A quantum Hall bilayer at total filling 1/4 of graphene's N = 2 Landau level, with bare Coulomb repulsion

Spin-polarized electrons, half in each of two infinite planes, are confined to graphene's N = 2 Landau level, at total filling ν = 1/4, with no tunnelling. Lengths are in magnetic lengths ℓ, and energies in e²/ℓ. The pair potential is v(r) = 1/r, with transform v̂(k) = 2π/k. The level's form factor is F = 1 − (3/4)x + (1/16)x², with x = k². Between the layers it is v_o = v(√(r² + d²)), for separations d = 0.5, 1 and 5. We bound ε, the least interaction energy per particle less the uniform mean field, in this projected model.

Bounds are rounded outwards: lower ones and their terms down, and upper ones (the trial states' energies) up. Gaps and percentages come from the printed numbers.

A particle has on average aₘ ≥ 0 partners of relative angular momentum m in its own layer, and bₘ ≥ 0 in the other. The guiding centres Rⱼ have three nonnegative structure factors s = ⟨|Σⱼσⱼ exp(ik·Rⱼ)|²⟩/N, averaged over angles. In s₊, σ = 1 and the mean density's peak is removed; in s₋, σ = ±1 by layer; and in sₓ, σ flips the layer. With [f] = ∫s f exp(−x/2) dx, x = k² and Laguerre's Lₘ(x),

aₘ = 1/4 − 2(−1)ᵐ + ([Lₘ]₊ + [Lₘ]₋)/2, bₘ = 1/4 + ([Lₘ]₊ − [Lₘ]₋)/2, [Lₘ]ₓ = (−1)ᵐ(2 − bₘ).

The last relation holds because swapping a pair's labels is, by the statistics, swapping its positions. Likewise aₘ = 0 for even m. With U_± = F²(v̂ ± v̂_o)/(8π), ε = ε₀ + ([U₊]₊ + [U₋]₋)/2, where ε₀ = −½∫(U₊ + U₋) exp(−x/2) dx = −0.35495, rounded down. Since s ≥ 0, any W ≤ U has [W] ≤ [U], and any Y ≥ 0 has [Y] ≥ 0. A certificate is a W whose moment the constraints bound from below. Interval arithmetic proves each inequality for all x > 0.

d = 0.5.
W₊ = 0.0643L₀ + 0.01125L₁ + 0.0374L₂ + 0.0323L₃ + 0.0166L₄ + 0.0035L₅ = 0.16535 − 0.26685x + 0.2689x²/2 − 0.1337x³/6 + 0.0341x⁴/24 − 0.0035x⁵/120 ≤ U₊
W₋ = 0.0395L₀ + 0.01135L₁ + 0.023L₂ + 0.0181L₃ + 0.0092L₄ + 0.0018L₅ = 0.10295 − 0.15745x + 0.1505x²/2 − 0.0729x³/6 + 0.0182x⁴/24 − 0.0018x⁵/120 ≤ U₋
Y = 0.0002L₀ − 0.0001L₁ + 0.0001L₂ − 0.0001L₃ + 0.0001L₄ − 0.0001L₅ = 0.0001 + 0.0003x − 0.0006x²/2 + 0.0007x³/6 − 0.0004x⁴/24 + 0.0001x⁵/120 ≥ 0

x | 0.5 | 0.9 | 1.6 | 2.5 | 4.6 | 6.1 | 9.5 | 12.6
U₊ | 0.2470 | 0.0603 | 0.0005 | 0.0539 | 0.1989 | 0.2040 | 0.0231 | 0.1786
W₊ | 0.0628 | 0.0188 | 0.0003 | 0.0430 | 0.1899 | 0.2035 | −0.0249 | 0.1223
U₋ | 0.0432 | 0.0140 | 0.0001 | 0.0203 | 0.0975 | 0.1120 | 0.0150 | 0.1268
W₋ | 0.0416 | 0.0138 | −0.0013 | 0.0180 | 0.0970 | 0.1080 | −0.0026 | 0.1111
Y | 0.0002 | 0.0002 | 0.0002 | 0.0002 | 0.0007 | 0.0012 | 0.0046 | 0.0342

So [W₊]₊ + [W₋]₋ − [Y]ₓ = 0.222 − 0.3307ν + 0.025b₀ + 0.0226a₁ + 0.0145b₂ + 0.0504a₃ + 0.0143b₃ + 0.0075b₄ + 0.0053a₅ + 0.0018b₅, and ε ≥ −0.35495 + 0.06966 = −0.28529.

d = 1.
W₊ = 0.0695L₀ + 0.022L₁ + 0.0385L₂ + 0.031L₃ + 0.0155L₄ + 0.0035L₅ = 0.18 − 0.2715x + 0.2595x²/2 − 0.128x³/6 + 0.033x⁴/24 − 0.0035x⁵/120 ≤ U₊
W₋ = 0.0615L₀ + 0.022L₁ + 0.0345L₂ + 0.028L₃ + 0.0145L₄ + 0.0035L₅ = 0.164 − 0.2505x + 0.2405x²/2 − 0.121x³/6 + 0.032x⁴/24 − 0.0035x⁵/120 ≤ U₋
Y = 0.001L₀ ≥ 0

x | 0.5 | 1 | 1.5 | 2.4 | 4.6 | 5.8 | 9.6 | 12.6
U₊ | 0.2166 | 0.0334 | 0.0001 | 0.0379 | 0.1655 | 0.1761 | 0.0163 | 0.1571
W₊ | 0.0741 | 0.0183 | −0.0006 | 0.0241 | 0.1557 | 0.1723 | −0.0427 | 0.0773
U₋ | 0.0736 | 0.0154 | 0.00004 | 0.0246 | 0.1308 | 0.1470 | 0.0149 | 0.1483
W₋ | 0.0664 | 0.0149 | −0.0027 | 0.0186 | 0.1302 | 0.1390 | −0.0543 | 0.1012
Y | 0.0010 | 0.0010 | 0.0010 | 0.0010 | 0.0010 | 0.0010 | 0.0010 | 0.0010

So [W₊]₊ + [W₋]₋ − [Y]ₓ = 0.246 − 0.36ν + 0.009b₀ + 0.044a₁ + 0.004b₂ + 0.059a₃ + 0.003b₃ + 0.001b₄ + 0.007a₅, and ε ≥ −0.35495 + 0.07800 = −0.27695.

d = 5.
W₊ = 0.1029L₀ + 0.0477L₁ + 0.0564L₂ + 0.0435L₃ + 0.025L₄ + 0.00995L₅ + 0.0039L₆ + 0.00135L₇ = 0.2907 − 0.4736x + 0.52325x²/2 − 0.36825x³/6 + 0.1805x⁴/24 − 0.0617x⁵/120 + 0.01335x⁶/720 − 0.00135x⁷/5040 ≤ U₊
W₋ = 0.1029L₀ + 0.0478L₁ + 0.0565L₂ + 0.0436L₃ + 0.0251L₄ + 0.01005L₅ + 0.0039L₆ + 0.00145L₇ = 0.2913 − 0.4758x + 0.52735x²/2 − 0.37325x³/6 + 0.1846x⁴/24 − 0.0639x⁵/120 + 0.01405x⁶/720 − 0.00145x⁷/5040 ≤ U₋
Y = 0.0003L₀ − 0.0001L₁ + 0.0001L₂ − 0.0001L₃ + 0.0001L₄ − 0.0001L₅ − 0.0001L₇ = 0.0001 + 0.001x − 0.0027x²/2 + 0.0042x³/6 − 0.0039x⁴/24 + 0.0022x⁵/120 − 0.0007x⁶/720 + 0.0001x⁷/5040 ≥ 0

x | 0.5 | 1 | 2 | 4 | 6.2 | 9.6 | 15
U₊ | 0.1493 | 0.0246 | 0.0111 | 0.1250 | 0.1563 | 0.0156 | 0.9382
W₊ | 0.1121 | 0.0244 | 0.0040 | 0.1247 | 0.1453 | 0.0098 | 0.6438
U₋ | 0.1409 | 0.0242 | 0.0110 | 0.1250 | 0.1563 | 0.0156 | 0.9382
W₋ | 0.1120 | 0.0241 | 0.0040 | 0.1246 | 0.1452 | 0.0090 | 0.6709
Y | 0.0003 | 0.0003 | 0.0002 | 0.0008 | 0.0008 | 0.0073 | 0.0850

So [W₊]₊ + [W₋]₋ − [Y]ₓ = 0.3406 − 0.5814ν + 0.0003b₀ + 0.0955a₁ + 0.0871a₃ + 0.02a₅ + 0.0028a₇, and ε ≥ −0.35495 + 0.09762 = −0.25733.

Upper bounds come from Hartree–Fock states. In a coherent one every electron is in the layers' even superposition, and in a staggered one each layer has its own shifted copy of the pattern.

State | d = 0.5 | d = 1 | d = 5
coherent uniform occupation | −0.0776 | −0.0715 | −0.0553
coherent stripes | −0.2301 (period 5.6) | −0.2157 (period 5.6) | −0.1657 (period 5.6)
coherent triangular Wigner crystal | −0.2488 | −0.2331 | −0.1779
coherent triangular crystal of 2-particle bubbles | −0.2410 | −0.2262 | −0.1742
coherent triangular crystal of 3-particle bubbles | −0.1949 | −0.1857 | −0.1469
coherent triangular crystal of 4-particle bubbles | −0.1427 | −0.1388 | −0.1163
staggered stripes | −0.2237 (period 10.4) | −0.2079 (period 8.9) | −0.2010 (period 6.3)
staggered triangular Wigner crystal | −0.2463 | −0.2443 | −0.2408
staggered square Wigner crystal | −0.2552 | −0.2489 | −0.2385
staggered square crystal of 2-particle bubbles | −0.2315 | −0.2130 | −0.1646

Optimized lower bounds follow, first from the pair constraints up to a given m, and last with one group of them left out.

Constraints | d = 0.5 | d = 1 | d = 5 | Time
s ≥ 0 alone | −0.3550 | −0.3550 | −0.3550 | –
m ≤ 1 | −0.3550 | −0.3550 | −0.3550 | 0.08 s
m ≤ 3 | −0.3269 | −0.3243 | −0.3238 | 0.2 s
m ≤ 5 | −0.2838 | −0.2735 | −0.2673 | 0.2 s
m ≤ 7 | −0.2815 | −0.2677 | −0.2555 | 0.2 s
m ≤ 11 | −0.2814 | −0.2671 | −0.2502 | 0.3 s
m ≤ 15 | −0.2811 | −0.2669 | −0.2499 | 0.7 s
m ≤ 19 | −0.2809 | −0.2666 | −0.2499 | 0.8 s
m ≤ 19 without the statistics' zeros | −0.2810 | −0.2666 | −0.2499 | –
m ≤ 18 without aₘ ≥ 0 | −0.3527 | −0.3525 | −0.3524 | –
m ≤ 19 without bₘ ≥ 0 | −0.2958 | −0.2721 | −0.2500 | –
m ≤ 19 without sₓ ≥ 0 | −0.2809 | −0.2666 | −0.2499 | –

With gaps relative to the best trial energy:
At d = 0.5, −0.2809 ≤ ε ≤ −0.2552 (10%).
At d = 1, −0.2666 ≤ ε ≤ −0.2489 (7.1%).
At d = 5, −0.2499 ≤ ε ≤ −0.2408 (3.8%).

The first amplitudes at the relaxations' optima are uncertified, and 0 means under 0.0005.

m | 0 | 1 | 2 | 3 | 4 | 5 | 6 | 7
pseudopotential Vₘ in a layer | 0.545 | 0.400 | 0.394 | 0.346 | 0.291 | 0.244 | 0.218 | 0.199
d = 0.5, Vₘ across | 0.459 | 0.373 | 0.344 | 0.307 | 0.269 | 0.238 | 0.215 | 0.197
d = 0.5, aₘ | 0 | 0 | 0 | 0 | 0 | 0 | 0 | 0.05
d = 0.5, bₘ | 0 | 0.16 | 0 | 0 | 0 | 0 | 0 | 4.57
d = 1, Vₘ across | 0.395 | 0.339 | 0.307 | 0.277 | 0.250 | 0.226 | 0.207 | 0.192
d = 1, aₘ | 0 | 0 | 0 | 0 | 0 | 0 | 0 | 0
d = 1, bₘ | 0 | 0.21 | 0 | 0 | 0 | 0 | 0 | 4.48
d = 5, Vₘ across | 0.172 | 0.165 | 0.158 | 0.152 | 0.147 | 0.141 | 0.137 | 0.132
d = 5, aₘ | 0 | 0 | 0 | 0 | 0 | 0 | 0 | 0
d = 5, bₘ | 0 | 0 | 0 | 0.15 | 2.21 | 0.25 | 0 | 0